Low levels of an attractive power law in four dimensions, bounded by tangent power laws

In the continuum in four dimensions, H = −∇² + V(r) (ħ = 1, mass ½), with V(r) = −1/√r. A level (n,ℓ) has n radial nodes and angular momentum ℓ. Bound (0,0), (0,1), (1,0), (0,2), (0,3), (1,2), (0,4), (2,1) and (3,0), with errors relative to each level's binding energy.

Bounds are rounded outwards (lower ones down, upper ones up). Errors and gaps come from the printed numbers.

Here V′ = 0.5/r^(3/2) is positive, and V″ = −0.75/r^(5/2). If V is a convex function of h(r), each tangent c + a h lies below V and bounds every level from below, by min–max. Concavity gives upper bounds. Any contact radius t is valid. The tables round the best t, and give the tangent's a and c, the level in the potential a h, and the bound that results. Errors are measured from the middle of the node count's intervals, in the last table.

For h = −1/r, rV″ + 2V′ = 0.25/r^(3/2) is positive, so V is convex in h. Then a = 0.5√t and c = −0.5/√t. The Coulomb levels give E ≥ c − 0.25a²/N², with N = n + ℓ + 1.5. This is best where t³V′ = 0.5t^(3/2) equals 2N².
level | N | t | a | c | level of a h | lower | error
(0,0) | 1.5 | 4.3 | 1.0368 | −0.2411 | −0.1194 | −0.361 | 5.3%
(0,1) | 2.5 | 8.5 | 1.4577 | −0.17150 | −0.08500 | −0.2565 | 3.1%
(1,0) | 2.5 | 8.5 | 1.458 | −0.1715 | −0.0850 | −0.257 | 10%
(0,2) | 3.5 | 13.4 | 1.8303 | −0.13659 | −0.06837 | −0.2050 | 2.2%
(0,3) | 4.5 | 18.7 | 2.1622 | −0.11562 | −0.05772 | −0.1734 | 1.7%
(1,2) | 4.5 | 18.7 | 2.1622 | −0.11562 | −0.05772 | −0.1734 | 5.4%
(0,4) | 5.5 | 24 | 2.4495 | −0.10206 | −0.04959 | −0.1517 | 1.4%
(2,1) | 4.5 | 18.7 | 2.162 | −0.1156 | −0.0577 | −0.174 | 9.8%
(3,0) | 4.5 | 18.7 | 2.162 | −0.1156 | −0.0577 | −0.174 | 14%

For h = r², rV″ − V′ = −1.25/r^(3/2) is negative, so V is concave in h. Then a = 0.25/t^(5/2) and c = −1.25/√t. The oscillator gives E ≤ c + M√a, with M = 4n + 2ℓ + 4. This is best where t³V′ = 0.5t^(3/2) equals 0.5M².
level | M | t | a | c | level of a h | upper | error
(0,0) | 4 | 6.3 | 0.002510 | −0.4980 | 0.2004 | −0.297 | 13%
(0,1) | 6 | 10.9 | 0.0006373 | −0.3786 | 0.1515 | −0.227 | 8.8%
(1,0) | 8 | 16 | 0.0002441 | −0.3125 | 0.1250 | −0.187 | 20%
(0,2) | 8 | 16 | 0.0002441 | −0.3125 | 0.1250 | −0.187 | 6.8%
(0,3) | 10 | 22 | 0.00011012 | −0.26650 | 0.10494 | −0.1615 | 5.3%
(1,2) | 12 | 27 | 0.00006600 | −0.2406 | 0.0975 | −0.143 | 13%
(0,4) | 12 | 27 | 0.00006600 | −0.24056 | 0.09749 | −0.1430 | 4.4%
(2,1) | 14 | 34 | 0.00003709 | −0.2144 | 0.0853 | −0.129 | 19%
(3,0) | 16 | 40 | 0.00002471 | −0.1976 | 0.0795 | −0.118 | 22%

For h = ln r, rV″ + V′ = −0.25/r^(3/2) is negative, so V is concave in h. Then a = 0.5/√t and c = −(1 + 0.5 ln(t))/√t. By scaling, E ≤ c + a[ε − ½ ln a], where ε is a node-count bound for −∇² + ln r.
level | ε | t | a | c | level of a h | upper | error
(0,0) | 1.3862 | 5.2 | 0.21926 | −0.8000 | 0.4703 | −0.329 | 4.0%
(0,1) | 1.8444 | 9.5 | 0.16222 | −0.68965 | 0.44672 | −0.2429 | 2.4%
(1,0) | 2.0095 | 11.9 | 0.14494 | −0.6488 | 0.4312 | −0.217 | 6.8%
(0,2) | 2.1579 | 14.5 | 0.131306 | −0.61375 | 0.41664 | −0.1971 | 1.7%
(0,3) | 2.3963 | 19.9 | 0.112084 | −0.55938 | 0.39124 | −0.1681 | 1.4%
(1,2) | 2.4882 | 22 | 0.10660 | −0.54271 | 0.38456 | −0.1581 | 3.9%
(0,4) | 2.5888 | 26 | 0.098058 | −0.51560 | 0.36771 | −0.1478 | 1.2%
(2,1) | 2.5801 | 25 | 0.10000 | −0.52189 | 0.37314 | −0.1487 | 6.2%
(3,0) | 2.6727 | 29 | 0.09285 | −0.4983 | 0.3585 | −0.139 | 8.7%

A validated node count gives the true levels. They are shown with the gap between the best bounds above and the uncertified mean radius:
level | E between | envelope gap | ⟨r⟩
(0,0) | −0.3429 and −0.3428 | 9.3% | 5.68
(0,1) | −0.24888 and −0.24887 | 5.5% | 10.1
(1,0) | −0.2330 and −0.2329 | 17% | 13.0
(0,2) | −0.20060 and −0.20059 | 3.9% | 15.2
(0,3) | −0.17047 and −0.17046 | 3.1% | 20.6
(1,2) | −0.16458 and −0.16457 | 9.3% | 24.3
(0,4) | −0.14958 and −0.14957 | 2.6% | 26.5
(2,1) | −0.15854 and −0.15853 | 16% | 27.7
(3,0) | −0.1523 and −0.1522 | 23% | 31.1

Of the eight steps between these levels in order of energy, the envelopes prove (0,0) < (0,1), (1,0) < (0,2) and (0,2) < (0,3).